Zero-range trimers of two identical ⁵²Cr bosons and one ⁴He atom

Two identical ⁵²Cr bosons and one ⁴He atom are at rest in the continuum, with orbital angular momentum L = 0. Units are such that ħ²/2m = 1/13 and 1. The ⁵²Cr–⁴He pairs alone have zero-range s-wave forces, which act only while the third particle's wave number q is below Λ = 1. The scattering length is a = −30, −100, −3000, ∞, 5000, 100 or 20. Enclose the trimers' energies E = −B.

Bounds and ranges are rounded outwards (lower ends down, upper ends up), with λ rounded up. Percentage excesses and successive ratios come from the printed bounds.

Counting levels. Below the dimer threshold, the number of levels under −B equals the number of eigenvalues above 1 of the Skorniakov–Ter-Martirosian kernel K(q, q′) on 0 < q < Λ (Birman–Schwinger). With k = ħ²/2m, a pair ij and its spectator l have kinetic energy κp² + νq², where κ = kᵢ + kⱼ and ν = kₗ + kᵢkⱼ/κ, and d(q) is the pair's inverse scattering amplitude. Passing a particle k from a pair κ to a pair κ′ contributes w/(π sin φ) times the Legendre function Q₀(z) = artanh(1/z), where sin φ = k/√(κκ′) and w counts the exchanges:
⁵²Cr–⁴He has κ = 14/13 and ν = 27/182, so d(q) = √((27/196)q² + (13/14)B) − 1/a;
w = 1 and sin φ ≈ 0.9286 give K ≈ 0.3428 Q₀[((14/13)q² + (14/13)q′² + B)/(2qq′)]/√(d(q) d(q′)).
These decimals are rounded, and everything is calculated from the unrounded κ, ν and sin φ.

Scale invariance. At B = 1/a = 0 and without the cut-off, K multiplies q^(is − 1/2) by 2w sinh(φs)/[s sin 2φ cosh(πs/2)]. At s = 0 and φ ≈ 1.19055 this becomes 2wφ/sin 2φ, which is at most λ = 3.455. It falls to 1 at s₀ ∈ [1.55498, 1.55499], so when every a is infinite there is an Efimov tower, with energy ratios tending to exp(2π/s₀) ≈ 56.9. Since Q₀ is positive and falls as B grows, Schur's test rules out levels below −B if d(q) ≥ λq√(ν/κ) for all q < Λ. Take a = −30. The worst q is Λ, so B ≤ κ(λΛ√(ν/κ) + 1/a)² − νΛ² ≤ 1.54.

Sharper tests. A trace of K² or K⁴ below 1 also excludes levels. For two-sided bounds, K is interpolated at n Gauss points on each of about 8 panels (more at shallower depths). Analyticity bounds the error in the Hilbert–Schmidt norm by a δ ∝ 3⁻ⁿ, and no eigenvalue moves by more. For the lowest level:
test | B ≥ | B ≤ | its excess over the best lower bound | time
Schur's test | – | 1.54 | 4972% | <0.01 s
tr K² < 1 | – | 0.0331 | 9.0% | 0.05 s
tr K⁴ < 1 | – | 0.030438 | 0.24% | 0.06 s
n = 7, δ ≈ 0.092 | 0.013 | 0.045 | 48% | 0.09 s
n = 10, δ ≈ 0.0034 | 0.0299 | 0.0309 | 1.8% | 0.09 s
n = 14, δ ≈ 4.2×10⁻⁵ | 0.030359 | 0.030371 | 0.019% | 0.07 s
n = 19, δ ≈ 1.7×10⁻⁷ | 0.03036530 | 0.03036541 | 0.00036% | 0.1 s
At that level K's largest eigenvalues in size are about 1.000, 0.226, 0.069, 0.024 and 0.009; all but the 1 are slack in the traces. As the depth below threshold shrinks, the three highest eigenvalues rise (uncertified; the trace runs over all, unrounded):
depth | first | second | third | tr K²
3 | 0.0320 | 0.00027 | 3.4×10⁻⁶ | 0.001023
0.3 | 0.3152 | 0.0269 | 0.00339 | 0.1001
0.03 | 1.004 | 0.2280 | 0.0695 | 1.065
0.003 | 1.523 | 0.5325 | 0.2223 | 2.667
0.0003 | 1.708 | 0.7233 | 0.3509 | 3.620
3×10⁻⁶ | 1.750 | 0.7920 | 0.4181 | 3.971
3×10⁻⁸ | 1.750 | 0.7932 | 0.4198 | 3.980

The spectrum, with n = 19 (14 for the last column) and up to five levels. Depths are measured from the threshold.
a | threshold B | depths of the levels | any other is shallower than
−30 | 0 | [0.03036, 0.03037] | 1×10⁻¹²
−100 | 0 | [0.03869, 0.03870]; [0.0002022, 0.0002023] | 1×10⁻¹²
−3000 | 0 | [0.04236, 0.04237]; [0.0006396, 0.0006397]; [9.168×10⁻⁶, 9.170×10⁻⁶] | 1×10⁻¹²
∞ | 0 | [0.042497, 0.042498]; [0.00065774, 0.00065776]; [1.1541×10⁻⁵, 1.1543×10⁻⁵]; [2.0295×10⁻⁷, 2.0297×10⁻⁷]; [3.5689×10⁻⁹, 3.5694×10⁻⁹] | –
5000 | 4.308×10⁻⁸ | [0.04257, 0.04258]; [0.0006686, 0.0006687]; [1.302×10⁻⁵, 1.303×10⁻⁵]; [3.951×10⁻⁷, 3.952×10⁻⁷]; [2.349×10⁻⁸, 2.351×10⁻⁸] | –
100 | 0.0001077 | [0.04632, 0.04633]; [0.001182, 0.001183]; [6.900×10⁻⁵, 6.901×10⁻⁵]; [3.892×10⁻⁷, 3.894×10⁻⁷] | 1×10⁻⁸
20 | 0.002692 | [0.06082, 0.06083]; [0.002820, 0.002821]; [6.417×10⁻⁵, 6.418×10⁻⁵] | 3×10⁻⁷
At a = ∞ successive ratios lie in [64.60, 64.62], [56.98, 57.00], [56.86, 56.88] and [56.85, 56.88], against the limit of about 56.9. At a = −30, −100 and −3000 the trimer is Borromean, as no pair binds.